Charge transfer with four strictly correlated electrons on 11 sites of a square lattice

A finite lattice model has four electrons, at most one per site. The sites are A (1,0), B (2,0), C (1,1), D (2,1), E (3,1), F (0,2), G (1,2), H (2,2), J (1,3), K (2,3), L (3,3):

    A B
    C D E
  F G H
    J K L

The softened Coulomb pair energy 500/√(r² + 9) is rounded to w = 158, 151, 139, 134, 121, 118, 115, 107 at squared distances r² = 1, 2, 4, 5, 8, 9, 10, 13. For 0 ≤ x ≤ 0.75 the mean occupations are ρ = A 0.15, B 0.2, C 0.55, D 0.65, E 0.25, F 0.2, G 0.75 − x, H 0.7, J 0.25, K 0.3, L x. A plan is a mixture of configurations (lists of occupied sites) with these means, and V(x) is the least mean repulsion of any plan.

The pair energies are
    B   C   D   E   F   G   H   J   K   L
A 158 158 151 134 134 139 134 118 115 107
B     151 158 151 121 134 139 115 118 115
C         158 139 151 158 151 139 134 121
D             158 134 151 158 134 139 134
E                 115 134 151 121 134 139
F                     158 139 151 134 115
G                         158 158 151 134
H                             151 158 151
J                                 158 139
K                                     158

Lower bounds. For a potential u on the sites, let c be the least of repulsion minus summed u over the 330 configurations. Averaging over a plan gives V(x) ≥ c + Σ u_i ρ_i(x), a line of slope u_L − u_G. Each u below is optimal at the stated x, and a configuration that attains c is in brackets.
1. At x = 0, u = (19, 24, 64, 73, 30, 28, 75, 78, 32, 35, 0) has c = 846 − 202 = 644 (ADGK) and Σuρ = 232.75 − 75x, so V ≥ 876.75 − 75x.
2. At x = 0.75, u = (0, 12, 42, 63, 33, 0, 51, 74, 26, 45, 21) has c = 855 − 182 = 673 (ADHK) and Σuρ = 184.75 − 30x, so V ≥ 857.75 − 30x.
3. Lines 1 and 2 cross at x ≈ 0.42, where u = (1, 10, 44, 61, 24, 5, 55, 69, 19, 28, 0) has c = 846 − 150 = 696 (ADHJ) and Σuρ = 175.7 − 55x, so V ≥ 871.7 − 55x.
4. Lines 1 and 3 cross at x ≈ 0.25, where u = (9, 16, 54, 67, 28, 16, 65, 74, 26, 33, 0) has c = 846 − 176 = 670 (ADHJ) and Σuρ = 204.95 − 65x, so V ≥ 874.95 − 65x.
5. Lines 2 and 3 cross at x ≈ 0.56, where u = (0, 8, 43, 58, 27, 0, 51, 68, 20, 35, 10) has c = 855 − 161 = 694 (ADHK) and Σuρ = 171.05 − 41x, so V ≥ 865.05 − 41x.
6. Lines 1 and 4 cross at x = 0.18, where u = (13, 18, 58, 71, 28, 22, 71, 78, 28, 35, 0) has c = 846 − 190 = 656 (ADGK) and Σuρ = 220.35 − 71x, so V ≥ 876.35 − 71x.
7. Lines 3 and 4 cross at x ≈ 0.33, where u = (9, 18, 52, 65, 28, 10, 59, 72, 20, 29, 0) has c = 846 − 166 = 680 (ADHJ) and Σuρ = 193.15 − 59x, so V ≥ 873.15 − 59x.
8. Lines 3 and 5 cross at x ≈ 0.48, where u = (0, 11, 43, 62, 27, 1, 52, 69, 21, 32, 7) has c = 855 − 163 = 692 (ADHK) and Σuρ = 175.25 − 45x, so V ≥ 867.25 − 45x.
9. Lines 2 and 5 cross at x ≈ 0.66, where u = (0, 12, 42, 63, 33, 0, 51, 74, 26, 42, 18) has c = 855 − 179 = 676 (ADHK) and Σuρ = 183.85 − 33x, so V ≥ 859.85 − 33x.
10. Lines 4 and 6 cross at x ≈ 0.23, where u = (11, 16, 56, 69, 28, 20, 69, 76, 28, 35, 0) has c = 846 − 184 = 662 (ADGK) and Σuρ = 213.95 − 69x, so V ≥ 875.95 − 69x.
11. Lines 3 and 7 cross at x ≈ 0.36, where u = (3, 10, 46, 61, 24, 8, 57, 70, 20, 29, 0) has c = 846 − 154 = 692 (ADHJ) and Σuρ = 180.45 − 57x, so V ≥ 872.45 − 57x.
12. Lines 3 and 8 cross at x ≈ 0.45, where u = (0, 10, 43, 61, 25, 3, 54, 69, 18, 28, 1) has c = 855 − 158 = 697 (ADHK) and Σuρ = 173.85 − 53x, so V ≥ 870.85 − 53x.

Upper bounds. At both ends, and wherever the highest line changes, a plan attains it:
x = 0: 0.25 CEGH + 0.2 CDGK + 0.15 ADHJ + 0.1 BDGK + 0.1 BFGH + 0.1 CDHJ + 0.1 DFGH costs 0.25·891 + 0.2·891 + 0.15·846 + 0.1·851 + 0.1·849 + 0.1·891 + 0.1·898 = 876.75.
Lines 1 and 6, x = 0.4/4 = 0.1: 0.25 CEGH + 0.15 ADHJ + 0.1 BDGK + 0.1 BFHK + 0.1 CDGK + 0.1 CDGL + 0.1 CDHJ + 0.1 DFGH costs 0.25·891 + 0.15·846 + 0.1·851 + 0.1·809 + 0.1·891 + 0.1·856 + 0.1·891 + 0.1·898 = 869.25.
Lines 6 and 10, x = 0.4/2 = 0.2: 0.25 CEGH + 0.2 CDGL + 0.15 ADHJ + 0.1 BDGK + 0.1 BFHK + 0.1 CDHJ + 0.1 DFHK costs 0.25·891 + 0.2·856 + 0.15·846 + 0.1·851 + 0.1·809 + 0.1·891 + 0.1·862 = 862.15.
Lines 10 and 4, x = 1/4 = 0.25: 0.25 CDGL + 0.15 ADHJ + 0.15 BFHK + 0.15 CEGH + 0.1 CDHK + 0.05 BGHK + 0.05 CDHJ + 0.05 DEFH + 0.05 DEGJ costs 0.25·856 + 0.15·846 + 0.15·809 + 0.15·891 + 0.1·898 + 0.05·858 + 0.05·891 + 0.05·855 + 0.05·856 = 858.7.
Lines 4 and 7, x = 1.8/6 = 0.3: 0.3 CDGL + 0.15 ADHJ + 0.1 BFHK + 0.1 BGHK + 0.1 CDHK + 0.1 CEHJ + 0.1 DEFH + 0.05 CEGH costs 0.3·856 + 0.15·846 + 0.1·809 + 0.1·858 + 0.1·898 + 0.1·852 + 0.1·855 + 0.05·891 = 855.45.
Lines 7 and 11, x = 0.7/2 = 0.35: 0.3 CDGL + 0.15 CEHJ + 0.1 ADHJ + 0.1 BGHK + 0.1 CDHK + 0.1 DEFH + 0.05 ADHK + 0.05 BFHK + 0.05 BFHL costs 0.3·856 + 0.15·852 + 0.1·846 + 0.1·858 + 0.1·898 + 0.1·855 + 0.05·855 + 0.05·809 + 0.05·780 = 852.5.
Lines 11 and 3, x = 0.75/2 = 0.375: 0.275 CDGL + 0.15 CEHJ + 0.125 CDHK + 0.1 ADHJ + 0.1 BFHL + 0.1 BGHK + 0.075 DEFH + 0.05 ADHK + 0.025 DEFK costs 0.275·856 + 0.15·852 + 0.125·898 + 0.1·846 + 0.1·780 + 0.1·858 + 0.075·855 + 0.05·855 + 0.025·814 = 851.075.
Lines 3 and 12, x = 0.85/2 = 0.425: 0.275 CDGL + 0.2 CEHJ + 0.15 ADHK + 0.1 BFHL + 0.075 CDHK + 0.05 BDHJ + 0.05 BGHK + 0.05 DFHL + 0.025 DEFH + 0.025 DEFK costs 0.275·856 + 0.2·852 + 0.15·855 + 0.1·780 + 0.075·898 + 0.05·855 + 0.05·858 + 0.05·831 + 0.025·855 + 0.025·814 = 848.325.
Lines 12 and 8, x = 3.6/8 = 0.45: 0.25 CDGL + 0.2 CEHJ + 0.15 ADHK + 0.1 BFHL + 0.1 CDHK + 0.05 BDHJ + 0.05 BGHL + 0.05 DEFK + 0.05 DFHL costs 0.25·856 + 0.2·852 + 0.15·855 + 0.1·780 + 0.1·898 + 0.05·855 + 0.05·831 + 0.05·814 + 0.05·831 = 847.
Lines 8 and 5, x = 2.2/4 = 0.55: 0.15 ADHK + 0.15 CDHL + 0.15 CEHJ + 0.1 BFHL + 0.1 BGHL + 0.1 CDGL + 0.1 CDJL + 0.1 DEFK + 0.05 CDHK costs 0.15·855 + 0.15·873 + 0.15·852 + 0.1·780 + 0.1·831 + 0.1·856 + 0.1·825 + 0.1·814 + 0.05·898 = 842.5.
Lines 5 and 9, x = 5.2/8 = 0.65: 0.25 CDHL + 0.2 CDJL + 0.1 ADHK + 0.1 BFHL + 0.1 BGHL + 0.1 CEHK + 0.1 DEFK + 0.05 AEHJ costs 0.25·873 + 0.2·825 + 0.1·855 + 0.1·780 + 0.1·831 + 0.1·867 + 0.1·814 + 0.05·809 = 838.4.
Lines 9 and 2, x = 2.1/3 = 0.7: 0.25 CDHL + 0.2 CEHK + 0.1 ADJL + 0.1 BFHL + 0.1 CDJL + 0.05 ADHK + 0.05 BDJL + 0.05 BGHL + 0.05 DEFK + 0.05 DFHL costs 0.25·873 + 0.2·867 + 0.1·783 + 0.1·780 + 0.1·825 + 0.05·855 + 0.05·795 + 0.05·831 + 0.05·814 + 0.05·831 = 836.75.
x = 0.75: 0.25 CDHL + 0.25 CEHK + 0.15 ADJL + 0.1 BDJL + 0.1 BFHL + 0.1 DFHL + 0.05 CDKL costs 0.25·873 + 0.25·867 + 0.15·783 + 0.1·795 + 0.1·780 + 0.1·831 + 0.05·844 = 835.25.
Mixing neighbouring plans attains it in between, so V is exact throughout. Its greatest sag below its end-to-end chord is 4.93, and relative to that the largest gap was 69% with 2 lines, 24% with 3 or 4, 6.5% with 5, 6.1% with 6 or 7, 2.2% with 8, 1.4% with 9 and 0.81% with 10 or 11.

At a kink two potentials are optimal, so their difference stops a combination of counts n from fluctuating:
x | slope | in every optimal plan
0.1 | −75 → −71 | 3n(HKL) + 2n(DE) + n(GJ) = 6, and also n(DEHKL) = 2
0.2 | −71 → −69 | n(EJKL) = 1
0.25 | −69 → −65 | n(BEL) − n(FG) = 0
0.3 | −65 → −59 | 4n(B) + 3n(AEL) + 2n(CDH) + n(K) = 7, and also n(AEKL) = 1
0.35 | −59 → −57 | n(JKL) − n(DE) − 2n(AC) − 3n(B) = −2, and also n(ACFGH) = 2
0.375 | −57 → −55 | 3n(F) + 2n(ACG) + n(HJK) = 4
0.425 | −55 → −53 | 2n(EL) + n(BDHK) − n(F) = 3
0.45 | −53 → −45 | 6n(L) + 4n(K) + 3n(J) + 2n(E) + n(BD) − 2n(FG) = 5, and also n(JKL) = 1
0.55 | −45 → −41 | 4n(KL) + n(ACE) − 2n(B) − 3n(D) = 2, and also n(DFGHJ) = 2
0.65 | −41 → −33 | 8n(L) + 7n(K) + 6n(EHJ) + 5n(D) + 4n(B) − n(C) = 18, and also n(ACFG) = 1
0.7 | −33 → −30 | n(KL) = 1
For any bias b between −53 and −45, V(x) − bx is least at x = 0.45.